Error bounds on the valence population of P in PSe

PSe has a bond of 2.05 Å, with z pointing from P to Se. Ĥ is the Coulomb Hamiltonian of 11 electrons (38 more are frozen) in 8 orbitals: 10σ² 11σ² 12σ² 5π⁴ 6π¹ of Hartree–Fock (ROHF) in cc-pVTZ, and the 2 virtual combinations closest to the STO-3G space. Its rounded integrals define a finite-basis problem, not the continuum one. Energies are in mEh, with totals counted from E(ROHF) = −2740.623 Eh. The spin-averaged Fock levels are 10σ −954 (66% on Se), 11σ −683 (60% on P), 12σ −437 (51% on P), 5π −402/−390, 6π −142/55 and 13σ 326 (56% on P). Percentages are uncertified weights of orbitals on atoms and, below, of vectors in excitations i → a of the ROHF determinant (only the largest are listed).

ψ is the lowest of 252 ²B₁ states (in C₂v), and A is the valence population of P, the number of electrons in its atomic orbitals. Operators are projected on these states. Atomic orbitals are the valence STO-3G functions, projected on the active orbitals and Löwdin-orthogonalized. Enclose ⟨A⟩ in ψ from the means E, a and standard deviations σ, Δ of Ĥ, A in trial states φ: configuration interaction truncated by excitation rank. A sharp floor under the second level may be used. Bounds are rounded outwards. Widths are taken from the printed bounds; other table entries, intermediate steps and diagnostics use unrounded values.

As an exception, ratios quoted in the text come from the printed numbers. Bounds on sin θ are rounded up, and the worst-case cos θ down.

The one-electron matrix of A has the rounded eigenvalues 0 (×4), 1 (×4). Filling the unrounded ones from either end with 6 up spins and 5 down spins gives A₋ = 3 ≤ A ≤ A₊ = 8. Shell by shell, ROHF gives 2×0.3331 (10σ) + 2×0.5951 (11σ) + 2×0.5158 (12σ) + 4×0.2607 (5π) + 0.8044 (6π) ≈ 4.735. The determinant's Δ² = 2×0.469² (5π → 6π) + 2×0.378² (12σ → 13σ) + 2×0.310² (10σ → 13σ) + 0.397² (5π → 6π) + 2×0.0895² (11σ → 13σ) ≈ 1.04², and its σ² = 241² is 33% 12σ 5π → 6π 13σ, 24% 5π² → 6π² and 10% 12σ² → 13σ². The second ²B₁ level (93% 5π → 6π), rounded down, is β = 77. A verified Cholesky factorization of Ĥ − β plus a rank-one term proves that only ψ lies below it (this step needs the whole matrix, and is not timed below).

Write ψ = φ cos θ + χ sin θ, with χ ⊥ φ. Any admixture of levels above β adds to the spread of φ's energy, so (Temple, Eckart) tan θ ≤ σ/(β − E), which for CISD is 81.46/(77 + 55.2): at worst, sin θ = 0.525 and cos θ = 0.8511. If B ⪰ 0 has mean b in φ, Cauchy–Schwarz gives ⟨B⟩ ≥ ⟨ψ|B|φ⟩²/b ≥ (b cos θ − Δ sin θ)²/b for a positive bracket (Weinhold). Here a = 4.843 and Δ = 0.8424. For B = A − 3 the bracket is 1.843×0.8511 − 0.8424×0.525 = 1.126, so ⟨A⟩ ≥ 3 + 1.126²/1.843 ≈ 3.68. For B = 8 − A the bracket is 3.157×0.8511 − 0.8424×0.525 = 2.245, so ⟨A⟩ ≤ 8 − 2.245²/3.157 ≈ 6.41.

The same steps for each trial state, with the milliseconds taken to find it, give:
φ | dimension | ms | E | σ | a | Δ | sin θ ≤ | lower | upper
ROHF | 1 | <0.1 | 0.0 | 241 | 4.735 | 1.04 | 0.953 | A₋ | A₊
CIS | 10 | 0.2 | −1.0 | 240 | 4.735 | 1.04 | 0.951 | A₋ | A₊
CISD | 57 | 0.4 | −55.2 | 81.5 | 4.843 | 0.842 | 0.525 | 3.68 | 6.41
CISDT | 152 | 2 | −57.4 | 52.8 | 4.809 | 0.821 | 0.366 | 4.05 | 5.77
CISDTQ | 234 | 4 | −59.0 | 16.9 | 4.823 | 0.810 | 0.124 | 4.60 | 5.07

Every interval contains the ROHF value, 4.735, so the direction of the correlation shift is not decided. The width at CISDTQ is 5.4 times 0.0868, the distance from ROHF's 4.7350 to the uncertified true 4.8218.

Diagonalization (uncertified) gives E₀ = −59.13 and ⟨A⟩ = 4.8218, and locates the slack. For some of the trial states, the table compares the bound on sin θ that an exact E₀ would allow with the true value, and then shows what the error χ is made of and how much it changes ⟨A⟩:
φ | E − E₀ | Eckart's √((E − E₀)/(β − E₀)) | true sin θ | χ | unsigned cosine of χ and (A − a)φ | linear term, sin 2θ ⟨χ, Aφ⟩ | ⟨A⟩ − a
CISD | 4.0 | 0.18 | 0.057 | 49% triples | 0.25 | −0.024 | −0.021
CISDT | 1.7 | 0.12 | 0.036 | 81% quadruples | 0.22 | 0.013 | 0.013
CISDTQ | 0.15 | 0.033 | 0.0091 | 93% 5-fold excitations | 0.057 | −0.00084 | −0.00076

At CISDT, the bound on sin θ is 10 times the truth: it allows for an error only 136 above E₀, while the root-mean-square excitation is 1480. For CISDT, (A − a)φ is 88% singles and χ mainly quadruples, and taking the two as parallel overstates the linear term 4.5-fold.

With CISDTQ's sin θ ≤ 0.124, other observables are bounded too:
observable | range | ROHF | a | Δ | lower | upper
dipole moment μ_z, Σqz over all charges q, about the centre of nuclear charge (in D) | [−24, 35.9] | −0.9 | −0.2 | 7.28 | −2.3 | 2.2
spin population of P, n↑ − n↓ on that atom for the largest S_z | [−2, 3] | 0.8 | 0.81 | 0.749 | 0.58 | 1.03

Varying P–Se, with new orbitals, CISDTQ gives:
P–Se | β − E | σ | sin θ ≤ | range | a | Δ | lower | upper
1.80 Å | 189 | 9.84 | 0.0519 | [3, 8] | 4.89 | 0.875 | 4.79 | 4.99
2.05 Å | 136 | 16.9 | 0.124 | [3, 8] | 4.82 | 0.810 | 4.60 | 5.07
2.40 Å | 88 | 24.3 | 0.268 | [3, 8] | 4.79 | 0.718 | 4.30 | 5.38
2.80 Å | 54 | 18.5 | 0.325 | [3, 8] | 4.79 | 0.606 | 4.25 | 5.49
3.30 Å | 34 | 2.21 | 0.0644 | [3, 8] | 4.92 | 0.384 | 4.86 | 4.99